Closed-walk bounds for the Kitaev model on a partly bond-decorated martini lattice, K = (1, 3)

Spins 1/2, with their three Pauli matrices Γ, sit on the infinite martini lattice with an extra site on each bond of one kind. Its 2D cell has seven sites (A1 to A3, B, C1 to C3), and B(0,−1) is B shifted by (0,−1) cells. Each cell's nine bonds form two symmetry classes:
class 1, K₁ = 1: A1–C1, A1–C2, A2–C1, A2–C3, A3–C2, A3–C3 (making hexagons)
class 2, K₂ = 3: A1–B(0,−1), A2–B, A3–B(−1,0) (original bonds, making three-arm stars)
A site uses a different Γ for each of its bonds in H = Σ K ΓᵢΓⱼ. Bound the ground-state energy per site, e, without assuming a flux sector.

Bounds are rounded outwards (lower ones down, upper ones up), and any percentage after “over” down. Gaps come from the printed bounds.

Kitaev's mapping turns H into free Majorana fermions with conserved bond signs uᵢⱼ = −uⱼᵢ = ±1. For the best signs, e = −⟨|ε|⟩/2, averaged over the eigenvalues ε of Mᵢⱼ = iKuᵢⱼ. Row sums show |ε| ≤ 9. The moments μₙ = ⟨εⁿ⟩ count closed walks, and odd loops cancel against their reverses. Let w₁ be the mean product of iu around these loops, from −1 (π flux) to 1:
w₁: A1–C1–A2–C3–A3–C2, one hexagon a cell
With ΣK² = 11 at A1, 27 at B and 2 at C1,
  μ₂ = 66/7
  μ₄ = 1710/7
  μ₆ = 49206/7 + (12/7)w₁
  μ₈ = 204450 + (528/7)w₁
  μ₁₀ = 41699286/7 + (24300/7)w₁

Per cell, M maps the amplitudes of four B and C sites onto only three A sites, so 1/7 of the modes are zero in every sector. Leaving those out makes μ₀ = 6/7. Cauchy–Schwarz gives e ≥ −√(μ₀μ₂)/2 ≥ −1.4215. An even polynomial that touches t = |ε| from above at 3/2 and 11/2 uses more:
  249381 + 140860t² − 4688t⁴ + 64t⁶ − 362208t = (2t − 3)²(2t − 11)²(229 + 56t + 4t²) ≥ 0.
Averaging gives 362208⟨|ε|⟩ ≤ 5925750/7 + (768/7)w₁, which is at most 5926518/7, at w₁ = 1. So e ≥ −987753/845152 > −1.1688.

For a trial sector, take u = 1 along each bond as listed, but −1 on A3–B(−1,0), repeated by (1,0) and (1,−2). Then w₁ = 1, and this sector has μ₄ = 1710/7 and μ₆ = 49218/7. Hölder's inequality gives e ≤ −√(μ₂³/μ₄)/2 ≤ −0.9261, and polynomials under |ε| of degree 8, 12, 16 and 60 give −1.1146, −1.1286, −1.1526 and −1.1555. An uncertified band sum is −1.1555.

Any even polynomial above |ε| on [0, 9] bounds e from below once every loop is given its worst flux. A linear program picks one of each degree, and Sturm's theorem checks it. The last two columns describe the uncertified optimum, and like the gap they use the loop relations.
degree | loop types | e ≥ | with loop relations | relative gap to −1.1555 | touches at t | w₁
2 | 0 | −1.4215 | −1.4215 | 23% | 3.3 | –
4 | 0 | −1.3451 | −1.3451 | 16% | 2.9, 9.0 | –
6 | 1 | −1.1670 | −1.1670 | 1.0% | 1.4, 5.4 | 1
8 | 1 | −1.1661 | −1.1661 | 0.92% | 1.4, 5.4, 9.0 | 1
10 | 1 | −1.1611 | −1.1611 | 0.48% | 1.3, 3.0, 5.4 | 1
12 | 2 | −1.1602 | −1.1602 | 0.41% | 1.3, 2.7, 5.4, 9.0 | 1
14 | 3 | −1.1561 | −1.1560 | 0.043% | 1.1, 1.9, 5.3, 5.5 | 1
16 | 5 | −1.1560 | −1.1559 | 0.035% | 1.1, 1.9, 5.3, 5.5 | 1
The 19 loop relations at degree 16 are the linear inequalities that follow when two loops' signs fix that of a third.

The best lower bound is the table's entry for degree 16 with loop relations, from a separate polynomial that isn't printed. So −1.1559 ≤ e ≤ −1.1555. At degree 16 with the loop relations, w₁ ≤ 0.83 would force e ≥ −1.1554, so over 91% of those hexagons have zero flux.